Glauber dynamics of a lattice gas on the square bilayer

Every site of the square bilayer (each site has 4 in-plane bonds and 1 interlayer bond) has a particle (●) or none (○). A configuration's weight has a factor 2 per in-plane bond with both ends occupied, 1/2 per interlayer bond with both ends occupied and 1/2 per particle. At rate 1 each site is redrawn given the rest. Bound the generator's least nonzero decay rate Δ, for all large periodic systems whose sides are multiples of 6 cells.

All bounds and ranges are rounded outwards (lower limits down, upper ones up). The percentage width comes from the printed bounds.

Dobrushin's bound. A one-site difference between two coupled copies heals at rate 1. It spreads to a neighbour no faster than its influence, the total variation by which it changes that neighbour's law. So Δ ≥ 1 − Σ influence. Throughout, outside neighbours are treated as independent, even if shared or adjacent, which only adds cases. A site's law, as one neighbour (the partner) changes, with one row for each value of its odds:
other neighbours | odds ●:○ without the partner | P(●) if the partner is ●, ○ | influence
in-plane bond:
in-plane ●●●, interlayer ● | 2:1 | 4/5, 2/3 | 2/15
in-plane ●●●, interlayer ○ | 4:1 | 8/9, 4/5 | 4/45
in-plane ●●○, interlayer ● | 1:1 | 2/3, 1/2 | 1/6
in-plane ●○○, interlayer ● | 1:2 | 1/2, 1/3 | 1/6
in-plane ○○○, interlayer ● | 1:4 | 1/3, 1/5 | 2/15
interlayer bond:
in-plane ●●●● | 8:1 | 4/5, 8/9 | 4/45
in-plane ●●●○ | 4:1 | 2/3, 4/5 | 2/15
in-plane ●●○○ | 2:1 | 1/2, 2/3 | 1/6
in-plane ●○○○ | 1:1 | 1/3, 1/2 | 1/6
in-plane ○○○○ | 1:2 | 1/5, 1/3 | 2/15
Here 1 − (4·1/6 + 1·1/6) gives Δ ≥ 1/6.

Pairs. Minus the generator is a sum H of projectors hₓ = 1 − (conditional average over site x), which commute unless adjacent, so H² ≥ H + Σ{h,h′} over bonds. Also {h,h′} ≥ −c(h + h′), with c the two sites' maximal correlation given the rest. The largest distinct values:
bond | their odds without each other | joint weights | c²
in-plane | 1:1, 1:1 | [[2,1], [1,1]] | 1²/(3·2·3·2) = 1/36
interlayer | 2:1, 2:1 | [[2,2], [2,1]] | 2²/(4·3·4·3) = 1/36
So the largest c on each bond equals the largest influence, and this gains nothing on Dobrushin.

The coefficient of h may depend on the other sites, which h leaves alone. An exact check shows {h,h′} + ah + a′h′ ≥ 0 with these a, listed by the site's odds without its partner, for partner ●, ○:
in-plane bond: 2:1 → 0.176, 0.094; 4:1 → 0.152, 0.054; 1:1 → 0.192, 0.136; 1:2 → 0.187, 0.163; 1:4 → 0.159, 0.161
interlayer bond: 8:1 → 0.078, 0.173; 4:1 → 0.114, 0.2; 2:1 → 0.137, 0.212; 1:1 → 0.136, 0.188; 1:2 → 0.14, 0.132
Over its bonds, a site's a add up, for example, to 4·0.176 + 0.078 = 0.782 amid in-plane ●●●●, interlayer ●; 0.094 + 3·0.192 + 0.114 = 0.784 amid in-plane ●●●○, interlayer ●; 2·0.136 + 2·0.187 + 0.137 = 0.783 amid in-plane ●●○○, interlayer ●; 3·0.176 + 0.054 + 0.2 = 0.782 amid in-plane ●●●○, interlayer ○; 2·0.094 + 2·0.192 + 0.212 = 0.784 amid in-plane ●●○○, interlayer ○; 3·0.163 + 0.159 + 0.136 = 0.784 amid in-plane ●○○○, interlayer ●; 3·0.136 + 0.187 + 0.188 = 0.783 amid in-plane ●○○○, interlayer ○. The largest possible sum is 0.784, so Δ ≥ 0.216.

Clusters. A semidefinite program shares the products in H² among the bonds and the connected sets of k sites, so that each set's Σb{h,h′} + Σah is ≥ 0 for every boundary. Then Δ ≥ 1 − Σa, summed over the sets that contain a site.
k | shapes | boundary cases | Δ ≥ (each a constant) | Δ ≥ (each a depends on the neighbours) | unknowns in the latter | seconds
2 | 2 | 30 | 0.166 | 0.219 | 20 | 0.04
3 | 2 | 190 | 0.166 | 0.231 | 83 | 0.5
4 | 7 | 1311 | 0.182 | 0.240 | 237 | 26
Without the positive products of non-neighbours, k = 4 gives 0.235.

Upper bound. Δ ≤ ⟨H²⟩/⟨H⟩ for any test function. Take Σεₓuₓ, with u = 1, 0 on ●, ○ and ε changing sign across interlayer bonds only. With dₓ = hₓuₓ, the ratio is 1 + 2Σ_bonds Re(ε*ε′)⟨dd′⟩/Σ_sites |ε|²⟨d²⟩. Each average lies between its extremes over all boundary conditions of a surrounding patch:
patch | ⟨d²⟩ | ⟨dd′⟩ in-plane | ⟨dd′⟩ interlayer | Δ ≤
10 sites (0.04 s) | 0.154 to 0.224 | −0.0356 to −0.0178 | 0.0227 to 0.0339 | 0.581
14 sites (0.08 s) | 0.166 to 0.218 | −0.0346 to −0.0199 | 0.0239 to 0.033 | 0.526
20 sites (2 s) | 0.174 to 0.217 | −0.0335 to −0.0228 | 0.0254 to 0.0314 | 0.463
Per cell, the last is 1 + (−8·0.0228 − 2·0.0254)/(2·0.217). So 0.240 ≤ Δ ≤ 0.463, a width of 48% of the upper bound.